Effective mass along ∇y from the ground state's density, in an orthorhombic lattice with space group Pmc2₁

In the infinite continuum, H = −∇² + (∇²√ρ)/√ρ has ground state √ρ, where

ρ = 1 − 0.15 C₁ − 0.25 C₂ − 0.5 C₃ − 0.5 C₄
C₁ = cos x
C₂ = cos y
C₃ = sin y cos z
C₄ = cos x sin y sin z

The coordinates are the phases of the reciprocal basis vectors, in which ∇² = ∂x² + 1.5∂y² + 2∂z². For small k along ∇y the lowest band is φ|k|². Bound φ = m/m*, which is also a mean-field condensate's superfluid fraction at this density.

Bounds are rounded outwards (lower ones down, upper ones up). Percentages come from the printed numbers.

For periodic u, the state √ρ exp(iκ(y + u)) has energy κ²J, where J = ⟨ρ|∇(y + u)|²⟩ is a mean over the cell. The best u is exact to order κ², so φ = min J/1.5. Subdividing the cell proves 0.09 ≤ ρ ≤ 1.91, so φ ≥ 0.09. By Cauchy–Schwarz, any conserved current also gives a lower bound. A uniform one gives φ ≥ 1/⟨1/ρ⟩ ≥ 0.82, and straight streamlines (Leggett) the mean of each line's harmonic mean, φ ≥ 0.85. At fixed y, ρ averages to 1 − 0.25 cos y, so the best u(y) gives the harmonic mean of that, φ ≤ 0.969.

Any u has a residual r = ∇·ρ∇(y + u), and correcting it would lower J by exactly ⟨r (−∇·ρ∇)⁻¹ r⟩. Replacing ρ there by its extremes puts the minimum between J − R/0.09 and J − R/1.91, where R = ⟨r (−∇²)⁻¹ r⟩. These 16 waves are needed, with −∇²f = tf:

wave | t | mean square
f₁ = sin y | 1.5 | 1/2
f₂ = cos y cos z | 3.5 | 1/4
f₃ = cos x cos y sin z | 4.5 | 1/8
f₄ = cos z | 2 | 1/2
f₅ = cos x sin y | 2.5 | 1/4
f₆ = cos x sin z | 3 | 1/4
f₇ = cos y sin z | 3.5 | 1/4
f₈ = cos x cos y cos z | 4.5 | 1/8
f₉ = sin 2y | 6 | 1/2
f₁₀ = cos 2x cos y sin z | 7.5 | 1/8
f₁₁ = cos 2y cos z | 8 | 1/4
f₁₂ = cos x cos 2y sin z | 9 | 1/8
f₁₃ = cos 2x sin 2y | 10 | 1/4
f₁₄ = sin 2y cos 2z | 14 | 1/4
f₁₅ = cos x sin 2y sin 2z | 15 | 1/8
f₁₆ = cos 2x sin 2y cos 2z | 18 | 1/8

∇y·∇C₁ = 0, ∇y·∇C₂ = −1.5 f₁, ∇y·∇C₃ = 1.5 f₂ and ∇y·∇C₄ = 1.5 f₃. So u = 0 has r = 0.375 f₁ − 0.75 f₂ − 0.75 f₃ and R = 0.375²×(1/2)/1.5 + 0.75²×(1/4)/3.5 + 0.75²×(1/8)/4.5 ≈ 0.1027, giving 0.239 ≤ φ ≤ 0.965, which gains nothing from below. Next vary u in f₁, f₂ and f₃.

−∇·(C₁∇f₁) = (3/2) f₅
−∇·(C₂∇f₁) = (3/2) f₉
−∇·(C₃∇f₁) = −(3/2) f₁₁
−∇·(C₄∇f₁) = −(3/2) f₁₂
−∇·(C₁∇f₂) = (7/2) f₈
−∇·(C₂∇f₂) = f₄ + (5/2) f₁₁
−∇·(C₃∇f₂) = (3/4) f₉ + (7/4) f₁₄
−∇·(C₄∇f₂) = (7/4) f₁₅
−∇·(C₁∇f₃) = (7/4) f₇ + (11/4) f₁₀
−∇·(C₂∇f₃) = (3/2) f₆ + 3 f₁₂
−∇·(C₃∇f₃) = 2 f₁₅
−∇·(C₄∇f₃) = (3/8) f₉ + (5/8) f₁₃ − (7/8) f₁₄ − (9/8) f₁₆

With coefficients c₁, c₂ and c₃, J = 1.5 − 0.375 c₁ + 0.375 c₂ + 0.1875 c₃ + 0.75 c₁² + 0.875 c₂² + 0.5625 c₃². Near its minimum, u = 0.25 f₁ − 0.21 f₂ − 0.17 f₃ has J ≈ 1.3973 and
r = −0.015 f₂ + 0.015 f₃ − 0.0525 f₄ + 0.05625 f₅ − 0.06375 f₆ − 0.044625 f₇ − 0.11025 f₈ − 0.016875 f₉ − 0.070125 f₁₀ − 0.31875 f₁₁ − 0.315 f₁₂ − 0.053125 f₁₃ − 0.109375 f₁₄ − 0.35375 f₁₅ + 0.095625 f₁₆.
Then R ≈ 0.00790 (its largest parts being 40% from f₁₁, 17% from f₁₂ and 13% from f₁₅), so 0.873 ≤ φ ≤ 0.929. The best u has the symmetry of ∇y·∇ρ, and all such waves up to a cutoff give:

symmetrized waves in u | J/1.5 ≤ | φ ≥ | φ ≤ | width/(1 − φ) | time
10 with t ≤ 4.5 | 0.931 | 0.882 | 0.929 | 63% | 1 ms
23 with t ≤ 9.5 | 0.927 | 0.911 | 0.926 | 20% | 1 ms
56 with t ≤ 18 | 0.9254 | 0.9220 | 0.9252 | 4.3% | 2 ms
124 with t ≤ 32 | 0.92497 | 0.92432 | 0.92494 | 0.83% | 2 ms
276 with t ≤ 55.5 | 0.924886 | 0.924824 | 0.924883 | 0.079% | 5 ms
524 with t ≤ 86.5 | 0.9248761 | 0.9248676 | 0.9248757 | 0.011% | 10 ms

So 1.0812263 ≤ m*/m ≤ 1.0812359. Second order in ρ − 1 gives 1 − 0.1027/1.5, which is provably too high, by about 8.9% of 1 − φ. Along ∇x, φ lies in [0.9803, 0.9804], so that direction is lighter. Along ∇z, φ lies in [0.9451, 0.9452], so that direction is lighter.

Changing the modulation gives:

ρ | second order | certified φ
1 − 0.075 C₁ − 0.125 C₂ − 0.25 C₃ − 0.25 C₄ | 0.9829 | [0.9825, 0.9826]
1 − 0.25 C₂ − 0.5 C₃ − 0.5 C₄ | 0.9315 | [0.9259, 0.9260]
1 − 0.15 C₁ − 0.5 C₃ − 0.5 C₄ | 0.9628 | [0.9602, 0.9604]
1 − 0.15 C₁ − 0.25 C₂ − 0.5 C₄ | 0.9583 | [0.9562, 0.9563]
1 − 0.15 C₁ − 0.25 C₂ − 0.5 C₃ | 0.9420 | [0.9378, 0.9379]